First stop band of a dielectric stack of two layers

An infinite stack of period 1 has thicknesses d = 0.2 and 0.8 and permittivities ε = 9 and 2.25. Let ν be the period over the vacuum wavelength, and λ = (2πν)². At normal incidence −(p u′)′ = λ w u, with p = 1 and w = ε. Bound the edges ν₁ and ν₂ of the first gap.

Bounds are rounded outwards (lower ones down, upper ones up). Percentages come from the printed numbers, and those after “at least” are rounded down.

The edges are the two lowest antiperiodic eigenvalues λⱼ = 1/xⱼ, and by Hadamard's theorem the period's transfer matrix has (2 + tr T)/4 = Π(1 − λxⱼ). A layer with r = d/p, m = wd and φ² = λrm multiplies (u, pu′) by [[cos φ, r sin φ/φ], [−λm sin φ/φ, cos φ]]. The running product T is a power series with exact rational coefficients, shown here cut short and rounded:

through layer | r | m | T₁₁ | T₁₂ | T₂₁ | T₂₂
1 | 0.2 | 1.8 | 1 − 0.18λ + 0.0054λ² | 0.2 − 0.012λ | −1.8λ + 0.108λ² | 1 − 0.18λ + 0.0054λ²
2 | 0.8 | 1.8 | 1 − 2.34λ + 0.6534λ² | 1 − 0.492λ | −3.6λ + 2.16λ² | 1 − 1.26λ + 0.3294λ²

The full, unrounded product has
(2 + tr T)/4 ≈ 1 − 0.9 λ + 0.245700 λ² − 0.0265680 λ³ + 0.00153736 λ⁴ − 5.53457×10⁻⁵ λ⁵ + …

The xⱼ are the Green's operator's eigenvalues, all positive, and Newton's identities give its traces sₙ = Σ xⱼⁿ:
s₁ = Σr Σm/4 = 1×3.6/4 = 0.9
s₂ ≈ 0.9 s₁ − 0.245700 × 2 ≈ 0.318600
s₃ ≈ 0.9 s₂ − 0.245700 s₁ + 0.0265680 × 3 ≈ 0.145314
s₄ ≈ 0.9 s₃ − 0.245700 s₂ + 0.0265680 s₁ − 0.00153736 × 4 ≈ 0.0702643
s₅ ≈ 0.9 s₄ − 0.245700 s₃ + 0.0265680 s₂ − 0.00153736 s₁ + 5.53457×10⁻⁵ × 5 ≈ 0.0348919

Since x₁ ≤ s₁, ν₁ ≥ 0.167 (Lyapunov, Krein). The ratio sₙ/sₙ₋₁ bounds x₁ from below, being a weighted mean of the xⱼ. Likewise the roots of (s₃ − xs₂)(s₅ − xs₄) = (s₄ − xs₃)² are Ritz values, and bound x₁ and x₂ from below. From these s₂ to s₅, x² − 0.71350x + 0.10489 ≈ 0, so x₁ ≥ 0.50635 and x₂ ≥ 0.207. Each leaves less of s₅ for the other: x₁⁵ + x₂⁵ ≤ s₅, with x₂ ≤ x₁, gives x₁ ≤ 0.51003 and x₂ ≤ 0.277. The exact traces confirm all four. Without rounding, in terms of ν = 1/(2π√x), and ending at other traces, against a true gap of about 0.10342 (uncertified, from the roots of 2 + tr T):

last trace | ν₁ | ν₂ | share of the gap proved
1 | ≥ 0.167 | ≥ 0.237 | none
2 | [0.211, 0.268] | ≥ 0.251 | none
3 | [0.219, 0.236] | ≥ 0.261 | 24.2%
4 | [0.2218, 0.2274] | [0.275, 0.535] | 46.0%
5 | [0.22285, 0.22367] | [0.302, 0.350] | 75.7%
6 | [0.223079, 0.223144] | [0.3210, 0.3298] | 94.6%
7 | [0.2230988, 0.2231035] | [0.3256, 0.3270] | 99.1%
8 | [0.2231002, 0.2231007] | [0.32638, 0.32660] | 99.9%
9 | [0.2231003, 0.2231005] | [0.326500, 0.326534] | 99.98%

Nine traces take 18 ms and forbid 0.2231005 < ν < 0.326500, a band 38% as wide as its central frequency. By their upper bounds, the two edges supply at least 56% and 26% of s₁, and 90% and 9.2% of s₃. The travel time is Σ√(rm) ≈ 0.600 + 1.20, so Bragg's condition gives ν ≈ 0.278, inside the gap.